Weighted Anderson clusters for the spin-½ Heisenberg dimerized J₁–J₂ chain

Each cell n ∈ ℤ has spins aₙ and bₙ of length ½ (ħ = 1), and

H = Σₙ [−aₙ·bₙ + 0.75 bₙ·aₙ₊₁ + 0.5 (aₙ·aₙ₊₁ + bₙ·bₙ₊₁)].

Bound the ground-state energy per cell, e, by sharing each coupling among its copies in a finite cluster, equally and then optimally.

Gaps and percentage ranges come from the printed, rounded bounds, and the ranges are rounded outwards (lower ends down, upper ends up).

If the translates of K add up to H, then e is at least K's lowest level. All bounds are verified and rounded outwards. On the consecutive sites a₁, b₁, a₂, b₂ (written a₁…b₂), equal shares give

K = −(1/2) (a₁·b₁ + a₂·b₂) + (3/4) b₁·a₂ + (1/2) (a₁·a₂ + b₁·b₂).

For total spin 0, with a₁ + b₁ of length 0 or 1, the matrix is [[3/4, −√3/16], [−√3/16, −9/8]]. The sectors of K begin at −(3 + 2√57)/16 ≈ −1.1312 for total spin 0 (2 multiplets), −0.8125 for 1 (3) and 0.1875 for 2 (1). So e ≥ −1.132.

On a₁…a₃, equal shares give

K = −(1/2) (a₁·b₁ + a₂·b₂) + (3/8) (b₁·a₂ + b₂·a₃) + (1/4) (a₁·a₂ + a₂·a₃) + (1/2) b₁·b₂.

The sectors of K begin at −1.0111 for total spin ½ (5 multiplets), −0.583 for 3/2 (4) and 0.1875 for 5/2 (1). So e ≥ −1.012.

The lowest multiplet has ⟨a₁·b₁⟩ = 0.227 and ⟨a₂·b₂⟩ = 0.243; ⟨b₁·a₂⟩ = −0.433 and ⟨b₂·a₃⟩ = −0.482; ⟨a₁·a₂⟩ = −0.391 and ⟨a₂·a₃⟩ = −0.411. To first order, moving part of a positive coupling to a copy with a higher mean, or of a negative coupling to a copy with a lower mean, raises the level, though the joint optimum need not follow this for every copy. Optimizing and rounding gives

K = −1.7 a₁·b₁ + 0.7 a₂·b₂ + 0.55 b₁·a₂ + 0.2 b₂·a₃ + 0.2 a₁·a₂ + 0.3 a₂·a₃ + 0.5 b₁·b₂.

The sectors of K begin at −0.996 for total spin ½, −0.980 for 3/2 and 0.1875 for 5/2. So e ≥ −0.996. This cluster's −0.995 in the table below uses the shares before rounding.

Matrix-product states of bond dimension χ give e ≤ −0.815 (χ = 2), −0.911 (χ = 4), −0.9209 (χ = 8) and −0.9215 (χ = 16 to 48). For 12 of the 22 clusters tried, picked by their results, the table has the lower bound with equal shares, that level's total spin, and the bound with optimized shares. A gap is the distance to −0.9215 as a fraction of |e| ≈ 0.9215.

cluster | spins | states | equal shares | total spin | gap | optimized | gap | time
a₁…b₂ | 4 | 16 | −1.132 | 0 | 23% | −1.132 | 23% | 0.01 s
a₁…a₃ | 5 | 32 | −1.012 | ½ | 9.8% | −0.995 | 8.0% | 0.02 s
a₁…b₃ | 6 | 64 | −0.955 | 1 | 3.6% | −0.952 | 3.3% | 0.02 s
a₁…a₄ | 7 | 128 | −0.972 | ½ | 5.5% | −0.950 | 3.1% | 0.03 s
b₁…a₅ | 8 | 256 | −0.991 | 0 | 7.5% | −0.949 | 3.0% | 0.09 s
a₁…a₅ | 9 | 512 | −0.959 | ½ | 4.1% | −0.937 | 1.7% | 0.2 s
a₁…b₅ | 10 | 1024 | −0.937 | 1 | 1.7% | −0.9299 | 0.91% | 0.6 s
a₁…a₆ | 11 | 2048 | −0.951 | ½ | 3.2% | −0.9293 | 0.85% | 1 s
a₁…b₆ | 12 | 4096 | −0.940 | 0 | 2.0% | −0.9292 | 0.84% | 6 s
b₁…a₇ | 12 | 4096 | −0.965 | 0 | 4.7% | −0.9290 | 0.81% | 5 s
a₁…a₇ | 13 | 8192 | −0.946 | ½ | 2.7% | −0.9265 | 0.54% | 7 s
a₁…b₇ | 14 | 16384 | −0.9309 | 1 | 1.0% | −0.9246 (unconverged) | 0.34% | 12 s

So −0.9246 ≤ e ≤ −0.9215. The lower bound comes from the row a₁…b₇, by a separate certificate that is not printed. Optimized, a₁…b₅ already beats the −0.9309 of 14 spins with equal shares. On a₁…a₆ optimizing gains 0.0217. With the rest kept equal, reweighting aₙ·bₙ alone recovers 3% of the unrounded gain; bₙ·aₙ₊₁ alone, 46%; aₙ·aₙ₊₁ and bₙ·bₙ₊₁ alone, 18% (separate gains need not add up).

On a₁…a₇, the rounded shares below, listed from left to right, prove e ≥ −0.9268. This cluster's −0.9265 in the table above uses the shares before rounding. At the optimum, some state of the lowest level gives all copies of a term one mean. The means are uncertified.

term | copies' means at equal shares | new shares | common mean at the optimum | trial state
aₙ·bₙ | 0.24, 0.23, 0.23, 0.23, 0.23, 0.24 | −0.05, −0.2, −0.26, −0.29, −0.1, −0.1 | 0.230 | 0.227
bₙ·aₙ₊₁ | −0.47, −0.46, −0.48, −0.48, −0.47, −0.58 | 0.05, 0.17, 0.23, 0.21, 0.09, 0 | −0.487 | −0.495
aₙ·aₙ₊₁ | −0.40, −0.32, −0.33, −0.33, −0.32, −0.39 | 0.03, 0.08, 0.13, 0.12, 0.11, 0.03 | −0.331 | −0.323
bₙ·bₙ₊₁ | −0.37, −0.32, −0.33, −0.33, −0.36 | 0.06, 0.13, 0.17, 0.12, 0.02 | −0.332 | −0.323

The classical energy is −0.6875, so fluctuations deepen it by 34.0 to 34.5%. Linear spin-wave theory gives −0.8799, above [−0.9246, −0.9215].

With coupling J on aₙ·aₙ₊₁ and bₙ·bₙ₊₁, the cluster a₁…a₃ has these rounded best shares. The upper bounds use χ ≤ 16.

J | equal-share bound | shares of aₙ·bₙ | bₙ·aₙ₊₁ | aₙ·aₙ₊₁ | e ≥ | e ≤
0.25 | −0.817 | −1.2, 0.2 | 0.6, 0.15 | 0, 0.25 | −0.807 | −0.771
0.75 | −1.245 | −1.7, 0.7 | 0.4, 0.35 | 0.375, 0.375 | −1.234 | −1.091
1 | −1.502 | −1.2, 0.2 | 0.4, 0.35 | 0.5, 0.5 | −1.496 | −1.273
1.5 | −2.059 | −0.9, −0.1 | 0.4, 0.35 | 0.75, 0.75 | −2.056 | −1.660